Rydberg blockade on an 8×6 array, at detuning Δ = 4

48 atoms sit on a square grid of spacing 1:
  1  2  3  4  5  6
  7  8  9 10 11 12
 13 14 15 16 17 18
 19 20 21 22 23 24
 25 26 27 28 29 30
 31 32 33 34 35 36
 37 38 39 40 41 42
 43 44 45 46 47 48
A radius of 2.1 blockades 220 pairs. No such pair may be doubly excited. In units of half the Rabi frequency, H = −Σ σˣᵢ − Δk on the allowed configurations, where k counts excited atoms and Δ = 4. Bound the lowest energy E₀.

Bounds, including those on Hψ/ψ, ⟨k⟩ and the cliques' levels, are rounded outwards (lower ones down, upper ones up). Widths come from the printed bounds.

Keeping the blockade only inside the cliques {1,2,7,8}, {3,4,5,10}, {6,11,12,18}, {9,14,15,16,21}, {13,19}, {17,22,23,24,29}, {20,25,26,27,32}, {28,33,34,35,40}, {30,36}, {31,37,38,43}, {39,44,45,46}, {41,42,47,48} enlarges the space, which can only lower the energy. Each clique is then a superatom whose drive grows as √size, with lowest level −(4 + √(16 + 4×5))/2 = −5, −(4 + √(16 + 4×4))/2 > −4.829 and −(4 + √(16 + 4×2))/2 > −4.45, so E₀ ≥ −4×5 − 6×4.829 − 2×4.45 = −57.874. Keeping it inside the larger parts {1…24} and {25…48}, with 1303 and 1303 states, certified diagonalization gives E₀ ≥ −25.425 − 25.425 = −50.85.

Off-diagonal elements are ≤ 0, so E₀ ≥ min Hψ/ψ for any ψ > 0 (Barta). The N(k) configurations with k excitations leave at most F(k) atoms free to be excited. Take ψ = 1.03ᵏ. Then Hψ/ψ (last column) is lowest for an excited set that leaves the most free:
k | N | such a set | F | −k/1.03 − 4k − 1.03F ≥
0 | 1 | {} | 48 | −49.44
1 | 48 | {1} | 42 | −48.24
2 | 908 | {1,6} | 36 | −47.03
3 | 8764 | {1,4,12} | 31 | −46.85
4 | 46,778 | {1,5,9,18} | 26 | −46.67
5 | 140,320 | {1,4,12,15,19} | 21 | −46.49
6 | 231,032 | {1,4,12,14,25,43} | 16 | −46.31
7 | 196,380 | {1,4,12,15,19,32,43} | 12 | −47.16
8 | 77,052 | {1,5,9,18,19,22,32,43} | 8 | −48.01
9 | 11,300 | {1,4,12,14,22,25,30,33,43} | 4 | −48.86
10 | 442 | {1,4,12,14,22,25,30,33,41,43} | 0 | −49.71
So this ψ gives E₀ ≥ −49.71. From above, ψ = 8.3ᵏ weights the rows by N×68.89ᵏ, mostly k = 8 (2.6%), k = 9 (26.3%) and k = 10 (71.0%). The unrounded weights give ⟨k⟩ ≥ 9.681, so E₀ ≤ −(4 + 2/8.3)⟨k⟩ ≤ −41.05.

Now let ψ be any function of k. Barta gives E₀ ≥ −48.3 if every ratio r(k) = ψ(k+1)/ψ(k) has F(k)r(k) ≤ 48.3 − 4k − k/r(k−1). Rounding each down:
  r(0) = 48.3/48 → 1.0062
  r(1) = (48.3 − 4 − 1/1.0062)/42 → 1.031
  r(2) = (48.3 − 8 − 2/1.031)/36 → 1.0655
  r(3) = (48.3 − 12 − 3/1.0655)/31 → 1.0801
  r(4) = (48.3 − 16 − 4/1.0801)/26 → 1.0998
  r(5) = (48.3 − 20 − 5/1.0998)/21 → 1.1311
  r(6) = (48.3 − 24 − 6/1.1311)/16 → 1.1872
  r(7) = (48.3 − 28 − 7/1.1872)/12 → 1.2003
  r(8) = (48.3 − 32 − 8/1.2003)/8 → 1.2043
  r(9) = (48.3 − 36 − 9/1.2043)/4 → 1.2066
and finally 48.3 − 40 − 10/1.2066 ≈ 0.012 ≥ 0. This is a tridiagonal eigenproblem with squared off-diagonals (k+1)F(k) = 48, 84, 108, 124, 130, 126, 112, 96, 72, 40. Rayleigh's upper bound replaces F(k) by its mean (k+1)N(k+1)/N(k), giving 48, 75.7, 86.9, 85.4, 75.0, 59.3, 41.7, 25.1, 11.9, 3.91.

Barta's and Rayleigh's bounds, each optimized separately, with parameters counted after symmetry and widths relative to the 1.15 that driving provably gains below −40:
  ψ(k), from the two tridiagonal eigenvalues (10 parameters): [−48.30, −41.15], 622%

Elsewhere ψ(k) gives [−9.35, −8.44] at Δ = −4, [−20.65, −16.41] at Δ = 0, [−32.50, −24.97] at Δ = 2 and [−201.99, −200.19] at Δ = 20. For large Δ the ends approach −10Δ − 40/Δ and −10Δ − 3.91/Δ.